Anticommutation bounds for Ising bonds with mixed axes in a field on a 12-site fragment of the simple cubic lattice

With Pauli matrices X, Y, Z on 12 sites, H is the sum of
XᵢXⱼ on i–j = 1–7, 2–8, 3–5, 4–6, 5–11, 6–12, 7–9, 8–10
ZᵢZⱼ on i–j = 1–2, 3–4, 5–6, 5–7, 6–8, 7–8, 9–10, 11–12
−2Zᵢ on every site
Bound its lowest eigenvalue E₀.

Bounds, including those on the stars' eigenvalues, are rounded outwards (lower ones down, upper ones up). Percentages come from the printed bounds.

The 28 terms alone give E₀ ≥ −16×1 − 12×2 = −40. If strings P anticommute in pairs, (Σ cP)² = Σ c². Split H into such groups, and add up their minima:
  X₁X₇ − 2Z₁ ≥ −√5
  X₂X₈ − 2Z₂ ≥ −√5
  X₃X₅ − 2Z₃ ≥ −√5
  X₄X₆ − 2Z₄ ≥ −√5
  X₅X₁₁ − 2Z₁₁ ≥ −√5
  X₆X₁₂ − 2Z₁₂ ≥ −√5
  X₇X₉ − 2Z₉ ≥ −√5
  X₈X₁₀ − 2Z₁₀ ≥ −√5
  the 12 terms left, one by one, ≥ −16
So E₀ ≥ −8×√5 − 8×1 − 4×2 ≥ −33.889.

Halving some terms between two groups does better:
  0.5X₁X₇ + Z₁Z₂ ≥ −√1.25
  0.5X₁X₇ − 2Z₁ ≥ −√4.25
  0.5X₂X₈ + Z₇Z₈ ≥ −√1.25
  0.5X₂X₈ − 2Z₂ ≥ −√4.25
  0.5X₃X₅ − 2Z₃ ≥ −√4.25
  0.5X₃X₅ − 2Z₅ ≥ −√4.25
  0.5X₄X₆ − 2Z₄ ≥ −√4.25
  0.5X₄X₆ − 2Z₆ ≥ −√4.25
  0.5X₅X₁₁ + Z₁₁Z₁₂ ≥ −√1.25
  0.5X₅X₁₁ − 2Z₁₁ ≥ −√4.25
  0.5X₆X₁₂ + Z₅Z₆ ≥ −√1.25
  0.5X₆X₁₂ − 2Z₁₂ ≥ −√4.25
  0.5X₇X₉ − 2Z₇ ≥ −√4.25
  0.5X₇X₉ − 2Z₉ ≥ −√4.25
  0.5X₈X₁₀ − 2Z₈ ≥ −√4.25
  0.5X₈X₁₀ − 2Z₁₀ ≥ −√4.25
  the 4 terms left, one by one, ≥ −4
So E₀ ≥ −4×√1.25 − 12×√4.25 − 4×1 ≥ −33.211.

Or split H into stars, each with the field on a site and half of each of its bonds. Their lowest eigenvalues are at least −2.55 for {1,2,3,4,9,10,11,12} and −3.163 for {5,6,7,8}, so E₀ ≥ −33.052.

From above, take a stabilizer state with Z₁ = Z₄ = Z₆ = Z₇ = Z₉ = Z₁₂ = +1 and X₂X₈ = X₃X₅ = X₅X₁₁ = X₈X₁₀ = −1. The other 18 terms average 0, as each anticommutes with one of these (X₁X₇ with Z₁, X₄X₆ with Z₄, X₆X₁₂ with Z₆, X₇X₉ with Z₇, Z₁Z₂ with X₂X₈, Z₃Z₄ with X₃X₅, Z₅Z₆ with X₃X₅, Z₅Z₇ with X₃X₅, …). So E₀ ≤ −6×2 − 4×1 = −16.

A Lanczos vector on 4096 states certifies E₀ ≤ −18.79357. Relative to that upper bound, the groups are 77% off, the stars 76% and the stabilizer state 15%. A moment bound minimizes ⟨H⟩ requiring only ⟨O†O⟩ ≥ 0, for O in the span of 1 and:
  the 36 single Paulis (18 moments after symmetry): E₀ ≥ −23.121, 23% off
  the 28 terms, knowing only which anticommute (Lovász): E₀ ≥ −32.985, 76% off
  the terms, with their true products (47 moments): E₀ ≥ −19.241, 2.4% off
  + all strings on a site or bond (118 moments, 0.1 s): E₀ ≥ −18.814, 0.11% off
  + products of touching terms (176 moments, 0.4 s): E₀ ≥ −18.7966, 0.016% off
  + products of any two terms (890 moments, 18 s): E₀ ≥ −18.79358, <0.001% off

Uncertified means of each type of term:
term | Lovász | last relaxation | a ground state
XX | −0.243 | −0.559 | −0.559
ZZ | −0.970 | 0.526 | 0.526
Z | 0.970 | 0.772 | 0.772